Using the spin of an open shell in a 2-RDM bound: 5 electrons in 6 orbitals of the radical cation of methylcyclopropane with its C1–C2 bond stretched to 2.05 Å

C₄H₈⁺, the radical cation of methylcyclopropane (SMILES CC1CC1, with its heavy atoms numbered from the left), with its C1–C2 bond stretched from 1.46 to 2.05 Å. Bond lengths in Å: C2–C3, C2–C4 1.57; C3–C4 1.45. We keep 5 electrons in 6 localized ROHF/cc-pVDZ orbitals of the doublet, and freeze the other 26. Filled in the mean field: 1 = σ(C2–C3–C4), 2 = σ(C1–C2). Half filled: 3 = pz(C2) + p(C3) − p(C4). Empty: 4 = σ*(C1–C2), 5 = σ*(C2–C3), 6 = σ*(C2–C4).

H = Σ h_pq E_pq + ½ Σ (pq|rs)(E_pq E_rs − δ_qr E_ps), where E_pq = a_p†a_q + b_p†b_q, and a and b annihilate up and down electrons. Our bounds are for this finite model, defined by these rounded integrals, with h_pq = h_qp, (pq|rs) = (qp|rs) = (rs|pq) and all others zero. Repulsion integrals under 15 were replaced by their mean field. All energies are in millihartree.
h11 = −2860, h22 = −2394, h33 = −2326, h44 = −1786, h55 = −1845, h66 = −1845, h12 = −174, h14 = 1, h15 = −220, h16 = −220, h24 = 356, h25 = −44, h26 = −44, h35 = −167, h36 = 167, h45 = 30, h46 = 30, h56 = −20
(11|11) = 628, (11|22) = 367, (11|33) = 491, (11|44) = 325, (11|55) = 531, (11|66) = 531, (22|22) = 561, (22|33) = 378, (22|44) = 508, (22|55) = 368, (22|66) = 368, (33|33) = 469, (33|44) = 330, (33|55) = 463, (33|66) = 463, (44|44) = 549, (44|55) = 324, (44|66) = 324, (55|55) = 587, (55|66) = 416, (66|66) = 587
(12|12) = 16, (13|13) = 87, (14|14) = 16, (15|15) = 90, (16|16) = 90, (23|23) = 24, (24|24) = 146, (25|25) = 19, (26|26) = 19, (35|35) = 73, (36|36) = 73, (56|56) = 17
(11|12) = 28, (11|14) = 26, (11|15) = 47, (11|16) = 47, (11|24) = −102, (11|25) = 22, (11|26) = 22, (11|56) = 34, (22|12) = 15, (22|14) = −24, (22|15) = 64, (22|16) = 64, (22|24) = −57, (22|35) = 69, (22|36) = −69, (33|12) = 23, (33|15) = 45, (33|16) = 45, (33|24) = −103, (33|35) = 36, (33|36) = −36, (44|14) = −28, (44|15) = 55, (44|16) = 55, (44|24) = 27, (44|35) = 57, (44|36) = −57, (55|12) = 21, (55|13) = 74, (55|14) = 20, (55|16) = 71, (55|24) = −104, (55|25) = 23, (55|36) = −27, (55|56) = 17, (66|12) = 21, (66|13) = −74, (66|14) = 20, (66|15) = 71, (66|24) = −104, (66|26) = 23, (66|35) = 27, (66|56) = 17
(12|24) = −21, (13|15) = −29, (13|16) = 29, (13|23) = 22, (14|24) = −15, (15|16) = 32, (15|24) = −32, (15|35) = 63, (15|36) = −25, (15|56) = 22, (16|24) = −32, (16|35) = 25, (16|36) = −63, (16|56) = 22, (23|34) = −15, (24|35) = −30, (24|36) = 30, (35|36) = −37

How cheaply can we narrow the window on the energy E of the lowest doublet, and how much comes from its spin alone? The variational 2-RDM (two-electron reduced density matrix) lower bound, or bootstrap, is a semidefinite program. Its unknowns are the one- and two-body moments (expectation values), and it minimizes ⟨H⟩ under conditions that the true state meets. The moments that it finds, the minimizer, need not be those of any state. They can be taken real, and averaged over spin rotations. For an open shell, averaging over rotations makes the program smaller but the bound weaker. We start with the sum rules ⟨N⟩ = 5, ⟨E_pq N⟩ = 5⟨E_pq⟩ and ⟨S²⟩ = ¾, and with ⟨O†O⟩ ≥ 0 for every O that removes two electrons (the P condition), adds two (Q) or moves one (G). Our plan from the start is to take the state with Sz = S in place of the average over rotations. In the first step we compare that with some cheap conditions, and then we set a target for the gap. At each later step we try further conditions, going on to larger ones, up to a limit, if none gains much. We shortlist them by their results, and from that list keep the cheapest that meets the target, or else the cheapest that gains at least nine tenths as much as the best.

For orbital 1, say, α1 = a1†a1, β1 = b1†b1, α1′ = 1 − α1, n1 = E11, m1 = 2 − n1, q1 = n1 − 1, S1 is its spin, and z1, s1 and d1 project on zero, single and double occupation. A configuration lists the number of electrons in each orbital. The upper bound comes from a trial state, here the lowest doublet eigenvector, at −8630.430. Its main configurations, with their weights rounded down, are 221000 95.7%, 201200 2.2%, 211100 0.55%, 021020 0.20%, 021002 0.20%, 120020 0.16%. Numbers are computed in floating point unless they are called proved. Proved bounds are rounded outwards. Unproved energies and gains can be off by 1 in their last digit, as we round them so that they add up. Working uses the printed numbers, an expectation value given without working uses the unrounded moments, and a 0 may be a small number rounded.

Step 1. P, Q and G give −8639.630, which leaves a gap of 9.200. We show a few of the moments, rounded, in units of 10⁻⁴. We mostly pick ones that differ a lot from the trial state's, or that a test below depends on.
moment | meaning | trial state | minimizer
d4 | σ*(C1–C2) doubly occupied | 239 | 264
m2 | holes in σ(C1–C2) | 556 | 832
q3 | excess electrons in orbital 3 | −51 | 104
m1n5 | holes in σ(C2–C3–C4) times electrons in σ*(C2–C3) | 155 | 266
m2n4 | holes in σ(C1–C2) times electrons in σ*(C1–C2) | 1015 | 1217
S3·S4 | spin correlation of orbital 3 and σ*(C1–C2) | −43 | −137
E42 | an electron from σ(C1–C2) to σ*(C1–C2) | 388 | 438
Against the trial state, the minimizer changes the terms of H that move no electrons by +12.04. Among the others, it saves most on moving an electron from σ(C1–C2) to σ*(C1–C2) (−3.19), then two electrons from σ(C2–C3–C4) and orbital 3 to σ*(C2–C3) (−2.72), then two electrons from σ(C2–C3–C4) and orbital 3 to σ*(C2–C4) (−2.72).

In this step we search separately for inequalities that involve the total spin, and reserve up to two numbered tests for them, even if other kinds of test promise more. To find the other numbered tests, we scan thousands of simple inequalities and equations at the minimizer, and pick a few that it breaks, favouring short ones with a large estimated gain. For contrast, we sometimes add one that it meets.

(1) While σ*(C1–C2) holds one electron, the other orbitals have spin 0 or 1, to make ½ in all. Then S4·S = ½(S² + S4² − (S − S4)²) is ¾ or −¼. So S4·S ≥ −¼ s4.
⟨S4·S⟩ = ⟨¾ s4 + S1·S4 + S2·S4 + S3·S4 + S4·S5 + S4·S6⟩ = ¾(107) + 0 + (−21) + (−137) + (−2) + (−2) ≈ −82
⟨¼ s4 + S4·S⟩ = ¼(107) + (−82) ≈ −55, which is impossible. The trial state gives 24.2. Mixing in 55/79.2 ≈ 69% of the trial state would repair it, so alone it can close at most that much of the gap.

(2) An odd number of electrons in σ(C2–C3–C4), σ*(C2–C3) and σ*(C2–C4) leaves a net spin. With Y = m1 − 2 q3 − n5 − n6 + 1 and T = S1 + S5 + S6, Y + 2Tz is odd, so its square is at least 1, and averaging over rotations gives 3Y² + 4T² ≥ 3.
⟨Y²⟩ = ⟨5 + 3 m1 − 4 q3 − n5 − n6 + 2 z1 − 4 s3 + 2 d5 + 2 d6 − 4 m1q3 − 2 m1n5 − 2 m1n6 + 4 q3n5 + 4 q3n6 + 2 n5n6⟩ = 50000 + 3(235) − 4(104) − 164 − 164 + 2(96) − 4(9869) + 2(78) + 2(78) − 4(1) − 2(266) − 2(266) + 4(−70) + 4(−70) + 2(123) = 9607
⟨T²⟩ = ⟨¾ s1 + ¾ s5 + ¾ s6 + 2 S1·S5 + 2 S1·S6 + 2 S5·S6⟩ = ¾(42) + ¾(7) + ¾(7) + 2(−4) + 2(−4) + 2(0) = 26
⟨3Y² + 4T² − 3⟩ = 3(9607) + 4(26) − 30000 = −1075, which is impossible. The trial state gives 905. So alone it can close at most 1075/1980 ≈ 54% of the gap.

(3) X = m2 − n4, or 2 less the electrons in σ(C1–C2) and σ*(C1–C2), takes integer values, so X² ≥ X.
⟨X⟩ = ⟨m2 − n4⟩ = 832 − 635 = 197
⟨X²⟩ = ⟨m2 + n4 + 2 z2 + 2 d4 − 2 m2n4⟩ = 832 + 635 + 2(270) + 2(264) − 2(1217) = 101
⟨½X(X − 1)⟩ = ½(101) − ½(197) = −48, which is impossible. The trial state gives 17.9. So alone it can close at most 48/65.9 ≈ 73% of the gap.

Erdahl's T1 condition is ⟨O†O + OO†⟩ ≥ 0 for any sum O of products of three annihilators. The three-body terms cancel. T2 is like T1, but for products of a creator followed by two annihilators. Braces limit O to some orbitals. Three sets in braces give the orbitals for each of O's three factors. Doublet or quartet limits O to that spin. We can ask that a few orbitals have a positive reduced density matrix, with only the electron numbers and spins that the other orbitals can complete. Its higher moments are new unknowns, shared with any other condition on those orbitals.
A condition's cost is its number of Lagrange multipliers: one for an equation or inequality, and r(r + 1)/2 for each spin block with r rows, which makes 2034 for P, Q and G. Its least eigenvalue is that of its matrix at the current minimizer, in the moments' units, with a row for each distinct product of operators. Its gain is the rise in the bound when we add it and solve again. A density matrix has a row for each allowed state. Higher moments are chosen to make the least eigenvalue as large as possible, even where kept conditions share them.
Instead of averaging over rotations, we can take the member |ψ⟩ of the multiplet with Sz = S. Its up and down moments are then separate unknowns, the sum rules say that N↑ − 3, N↓ − 2 and S₊ = Σ a_p†b_p annihilate it, and each block has one change in Sz instead of one spin.
To search for good orbitals for a type of condition, we estimate the gains of many choices, solve with up to three of the most promising, and list the best. Other candidates may just take the orbitals of a numbered test. In all we solve with 18 conditions, and list 11.
condition | cost | least eigenvalue | gain
(2) alone | 1 | – | 0.243
(3) alone | 1 | – | 0.242
(1) alone | 1 | – | 0.074
(1) for every choice of orbitals | 6 | – | 0.074
density matrix of {2,4} | 15 | −5.9 | 0.242
quartet T2 on {1,5,6}†{1,5,6}{2,5,6} | 171 | −19 | 1.028
T1 on {3,5}{1,3,5}{1,4,5,6} | 328 | −68 | 1.588
density matrix of {1,3,5,6} | 846 | −2.3 | 3.512
T1 on {1,2,3,5,6} | 875 | −79 | 3.268
T2 on {1,5,6}†{1,3,5}{1,3,5,6} | 1206 | −55 | 2.238
P, Q and G for Sz = S | 5772 | – | 5.785
Taking Sz = S gains most in this table, but we put a low cap on the others' cost. Adding all of T1 instead would gain 5.946 at a cost of 2695. As planned, we take Sz = S from now on, and the gap falls to 3.415. We set a target of 0.3.

Step 2.
moment | meaning | trial state | minimizer
m1m2 | holes in σ(C2–C3–C4) times holes in σ(C1–C2) | 37 | 149
α2 − β2 | spin density of σ(C1–C2) | 57 | 111
α3 − β3 | spin density of orbital 3 | 9869 | 9826
S3·S4 | spin correlation of orbital 3 and σ*(C1–C2) | −43 | −70
E32E43 | electrons from σ(C1–C2) to orbital 3 and from orbital 3 to σ*(C1–C2) | 735 | 949

The negative eigenvalues of the whole T1 matrix, over spin orbitals, add up to −760 in those units, with most weight on products of the orbitals 156 (9%), 234 (5%), 135 (5%) and 136 (5%). Those of T2 add up to −3952, led by 4†24 (2%), 3†15 (2%), 3†16 (2%) and 5†16 (2%).

(4) In a doublet, the spins of σ(C1–C2) and σ*(C1–C2) are correlated equally along every axis, since 3 S2z S4z − S2·S4 has spin 2, which can't couple ½ to ½.
⟨3 S2z S4z − S2·S4⟩ = ⟨−½ α2′α4 + ½ β2′α4 + ½ α2′β4 + a2†b4†b2a4 − ½ β2′β4⟩ = −½(266) + ½(279) + ½(240) + 9 − ½(292) = −10.5, which is impossible.

(5) This tests the amplitude for moving an electron from σ(C1–C2) to σ*(C1–C2) with the T2 operators u = b4†a2a4 and v = b3†a3a4, writing (u,v) for ⟨u†v + vu†⟩.
(u,u) = ⟨α2α4β4′ + α2′α4′β4⟩ = ⟨α4 − α2′α4 + α2′β4 − α4β4⟩ = 297 − 266 + 240 − 246 = 25
(v,v) = ⟨α3β3′α4 + α3′β3α4′⟩ = ⟨β3 − α3β3 + α3α4 − β3α4⟩ = 75 − 24 + 230 − 50 = 231
(u,v) = ⟨−a3†b4†b3a2⟩ = −106
For O = 5u + 2v, (O,O) = 25(25) + 4(231) + 20(−106) = −571, which is impossible. The trial state gives 72.

(6) The spin of σ*(C1–C2) can't pair fully with σ(C1–C2) and orbital 3 at once. They have spin j ≤ 1, and its product with a spin ½ is at least −(j + 1)/2. So S4·(S2 + S3) ≥ −s4.
⟨s4 + S2·S4 + S3·S4⟩ = 102 + (−18) + (−70) = 14, so it holds. The trial state gives 25.2.

(7) X = α2′ + β3 + β4 − α4 takes integer values, so X(X − 1) ≥ 0.
⟨½X(X − 1)⟩ = ⟨α4 + α2′β3 − α2′α4 + α2′β4 − β3α4 + β3β4 − α4β4⟩ = 297 + 13 − 266 + 240 − 50 + 2 − 246 = −10, which is impossible. The trial state gives 0.7.

T2′ extends T2 by letting each of its two squares add its own single annihilators, on any of the same orbitals, to O. Spin-resolved P, Q and G count only the part of O|ψ⟩ whose spin equals its Sz = M ≥ 0. With O′ = [S₊, O] and O″ = [S₊, O′], its squared norm is ⟨O†O⟩ − ⟨O′†O′⟩/(2M + 2) + ⟨O″†O″⟩/(2(2M + 2)(2M + 3)). The quadrupole sum rules say that all two-body operators of spin 2 have zero expectation in a doublet.
We solve with 16 conditions, and list 12. From a long list like this one we also drop some at random, but never the best of all.
condition | cost | least eigenvalue | gain
(5) alone | 1 | – | 0.198
T2 on {5,6} | 116 | −0.86 | 0.001
(7) for every choice of orbitals | 120 | – | 0.050
quadrupole sum rules | 120 | – | 0.616
T2 on {3,4}†{4}{2,3} | 176 | −20 | 0.229
T2′ on {5,6} | 216 | −0.90 | 0.001
density matrix of {1,3,5} | 218 | – | 0.351
density matrix of {2,3,4} | 218 | – | 0.276
T1 on {1,3}{1,3,5}{1,3,6} | 362 | −26 | 0.650
spin-resolved P | 786 | −6.1 | 0.151
spin-resolved Q | 786 | −8.6 | 0.052
spin-resolved G | 3294 | −35 | 0.952
We keep spin-resolved G, and the gap falls to 2.463.

Step 3.
moment | meaning | trial state | minimizer
m1m2 | holes in σ(C2–C3–C4) times holes in σ(C1–C2) | 37 | 125
m2n5 | holes in σ(C1–C2) times electrons in σ*(C2–C3) | 27 | 96
α2 − β2 | spin density of σ(C1–C2) | 57 | 90
α3 − β3 | spin density of orbital 3 | 9869 | 9830
E42 | an electron from σ(C1–C2) to σ*(C1–C2) | 388 | 396

The negative eigenvalues of T1 add up to −430, led by 156 (9%), 135 (6%), 136 (6%) and 224 (5%). Those of T2 add up to −2259, led by 1†24 (3%), 4†15 (2%), 4†16 (2%) and 4†24 (2%).

(8) This tests the amplitude for moving a pair from σ(C2–C3–C4) to σ(C1–C2) with the T2 operators u = b1†a2a4, v = b2†a1a4 and w = b2†a2a4.
(u,u) = ⟨β1′α2α4 + β1α2′α4′⟩ = ⟨α2′ − β1′α2′ + β1′α4 − α2′α4⟩ = 263 − 32 + 29 − 259 = 1
(v,v) = ⟨α1β2′α4 + α1′β2α4′⟩ = ⟨α1′ − α1′β2′ − α1′α4 + β2′α4⟩ = 85 − 36 − 24 + 282 = 307
(w,w) = ⟨α2β2′α4 + α2′β2α4′⟩ = ⟨α2′ − α2′β2′ − α2′α4 + β2′α4⟩ = 263 − 243 − 259 + 282 = 43
(u,v) = ⟨−a2†b2†b1a1⟩ = −47
(u,w) = ⟨b2†b1α2′ − b2†b1α4⟩ = 30 − 43 = −13
(v,w) = ⟨−a2†a1 + a2†a1β2′ + a2†a1α4⟩ = −42 + 33 + 41 = 32
For O = 7u + v + w, (O,O) = 49(1) + 307 + 43 + 14(−47) + 14(−13) + 2(32) = −377, which is impossible. The trial state gives 223. So alone it can close at most 377/600 ≈ 63% of the gap.

A triangle inequality says that the probabilities of an occupation pattern on three spin orbitals and of its opposite have a nonnegative sum.
We solve with 18 conditions, and list 11.
condition | cost | least eigenvalue | gain
(8) alone | 1 | – | 0.054
T2 on {1,2} | 116 | 16 | 0.000
quadrupole sum rules | 120 | – | 0.285
T2′ on {1,2} | 216 | 14 | 0.000
density matrix of {1,2,4} | 218 | – | 0.321
T1 on {1,3,5,6} | 620 | −8.9 | 0.294
spin-resolved P | 786 | −3.3 | 0.111
spin-resolved Q | 786 | −2.5 | 0.028
all triangle inequalities | 880 | −0.62 | 0.001
T2′ on {1,2,4} | 1896 | −14 | 0.158
T1 on {1,5,6}{1,2,3,6}{2,3,5,6} | 2462 | −17 | 1.107
We keep T1 on {1,5,6}{1,2,3,6}{2,3,5,6}, and the gap falls to 1.356.

Step 4. The unit is now 10⁻⁵.
moment | meaning | trial state | minimizer
m1m2 | holes in σ(C2–C3–C4) times holes in σ(C1–C2) | 374 | 981
m1n4 | holes in σ(C2–C3–C4) times electrons in σ*(C1–C2) | 531 | 1040
α2 − β2 | spin density of σ(C1–C2) | 574 | 746
α3 − β3 | spin density of orbital 3 | 98686 | 98425
E42 | an electron from σ(C1–C2) to σ*(C1–C2) | 3884 | 3960
Against the trial state, the minimizer changes the terms of H that move no electrons by +2.79. Among the others, it saves most on moving an electron from σ(C1–C2) to σ*(C1–C2) (−0.45), then a pair from σ(C1–C2) to σ*(C1–C2) (−0.36), then a pair from σ(C1–C2) to σ*(C2–C3) (−0.35).

The negative eigenvalues of T1 add up to −2230, led by 244 (7%), 234 (6%), 245 (6%) and 246 (6%). Those of T2 add up to −12393, led by 2†24 (4%), 4†24 (4%), 1†24 (3%) and 3†24 (2%).

(9) In a doublet, the spins of σ(C2–C3–C4) and σ*(C2–C4) are correlated equally along every axis, since 3 S1z S6z − S1·S6 has spin 2, which can't couple ½ to ½.
⟨3 S1z S6z − S1·S6⟩ = ⟨−½ α1′α6 + ½ β1′α6 + ½ α1′β6 + a1†b6†b1a6 − ½ β1′β6⟩ = −½(420) + ½(504) + ½(257) + 66 − ½(494) = −10.5, which is impossible.

We solve with 20 conditions, and list 12.
condition | cost | least eigenvalue | gain
quadrupole sum rules | 120 | – | 0.122
T2′ on {5,6} | 216 | −6.3 | 0.002
density matrix of {1,2,4} | 218 | – | 0.148
spin-resolved P | 786 | −23 | 0.035
spin-resolved Q | 786 | −7.4 | 0.003
density matrices of {1,2,4}, {1,5,6}, {3,5,6} and {4,5,6} | 872 | – | 0.215
T2′ on {1,2,4} | 1896 | −83 | 0.046
T1 on {1,2,3}{1,3,4,6}{2,3,4,6} | 2462 | −113 | 0.162
T1 on {1,2,4,5,6} | 2660 | −126 | 0.266
T2 on {1,2,3,5,6}†{1,2,4}{1,2,4} | 3900 | −119 | 0.109
all of T1 | 8610 | −158 | 0.814
T2 on {1,2,4,5}†{2,4,5}{1,2,3,4,5} | 15852 | −128 | 0.138
We keep all of T1, and the gap falls to 0.542.

Step 5.
moment | meaning | trial state | minimizer
m2 | holes in σ(C1–C2) | 5564 | 5695
s3 | orbital 3 singly occupied | 99299 | 99213
α2 − β2 | spin density of σ(C1–C2) | 574 | 633
α3 − β3 | spin density of orbital 3 | 98686 | 98558
E51² | a pair from σ(C2–C3–C4) to σ*(C2–C3) | −9114 | −9325

The negative eigenvalues of T2 add up to −1434, led by 4†24 (6%), 5†15 (5%), 6†16 (5%) and 2†24 (4%).

(10) In a doublet, the spins of σ*(C2–C3) and σ*(C2–C4) are correlated equally along every axis, since S5·S6 − 3 S5z S6z has spin 2, which can't couple ½ to ½.
⟨S5·S6 − 3 S5z S6z⟩ = ⟨−½ α5α6 + ½ β5α6 + ½ α5β6 − a5†b6†b5a6 − ½ β5β6⟩ = −½(92) + ½(45) + ½(45) − (−2) − ½(18) = −8, which is impossible.

We solve with 8 conditions, and list 7.
condition | cost | least eigenvalue | gain
quadrupole sum rules | 120 | – | 0.030
density matrix of {2,5,6} | 218 | – | 0.019
spin-resolved P | 786 | −8.8 | 0.007
spin-resolved Q | 786 | −0.53 | 0.001
all triangle inequalities | 880 | 17 | 0.000
T2′ on {1,3,5,6} | 9912 | −19 | 0.025
T2′ on {1,2,4,5,6} | 36960 | −22 | 0.058
We keep T2′ on {1,2,4,5,6}, and the gap falls to 0.484.

Step 6. The unit is now 10⁻⁴.
moment | meaning | trial state | minimizer
m2 | holes in σ(C1–C2) | 556 | 568
s3 | orbital 3 singly occupied | 9930 | 9922
α2 − β2 | spin density of σ(C1–C2) | 57 | 63
α3 − β3 | spin density of orbital 3 | 9869 | 9856
E42E53 | electrons from σ(C1–C2) to σ*(C1–C2) and from orbital 3 to σ*(C2–C3) | 383 | 418

The negative eigenvalues of T2 add up to −92, led by 4†24 (8%), 2†24 (5%), 5†15 (4%) and 6†16 (4%).

condition | cost | least eigenvalue | gain
quadrupole sum rules | 120 | – | 0.026
spin-resolved P | 786 | −0.36 | 0.004
spin-resolved Q | 786 | −0.05 | 0.000
T2 on {1,2,3,5,6} | 33350 | −1.2 | 0.037
T2′ on {1,2,3,5,6} | 36960 | −1.7 | 0.050
We keep T2′ on {1,2,3,5,6}, and the gap falls to 0.434.

We stop here, at our limit of six steps.

The bound falls short of the target. All three spin-resolved conditions and the quadrupole sum rules, in place of our additions, would leave 2.006. Leaving out each addition in turn would lose 0.023, 0.000, 0.178, 0.025 and 0.050. For comparison, P, Q and G for Sz = S would leave 0.577 with all of T1 at a cost of 8610, or 0.045 with all of T2′ at a cost of 109632.

For the conditions that we kept, the Lagrange multipliers write H as a constant plus terms with nonnegative expectation values (a sum-of-squares certificate, too long to print). Rounding them and the trial state, checking in exact arithmetic and rounding the result outwards proves −8630.864 ≤ E ≤ −8630.430.
Evaluating the certificate in the trial state shows where the remaining gap is, rounded so as to add up: 0.028 in P, 0.009 in Q, 0.008 in G, 0.191 in spin-resolved G, 0.123 in all of T1, 0.030 in T2′ on {1,2,4,5,6} and 0.045 in T2′ on {1,2,3,5,6}. The other condition has under 0.001.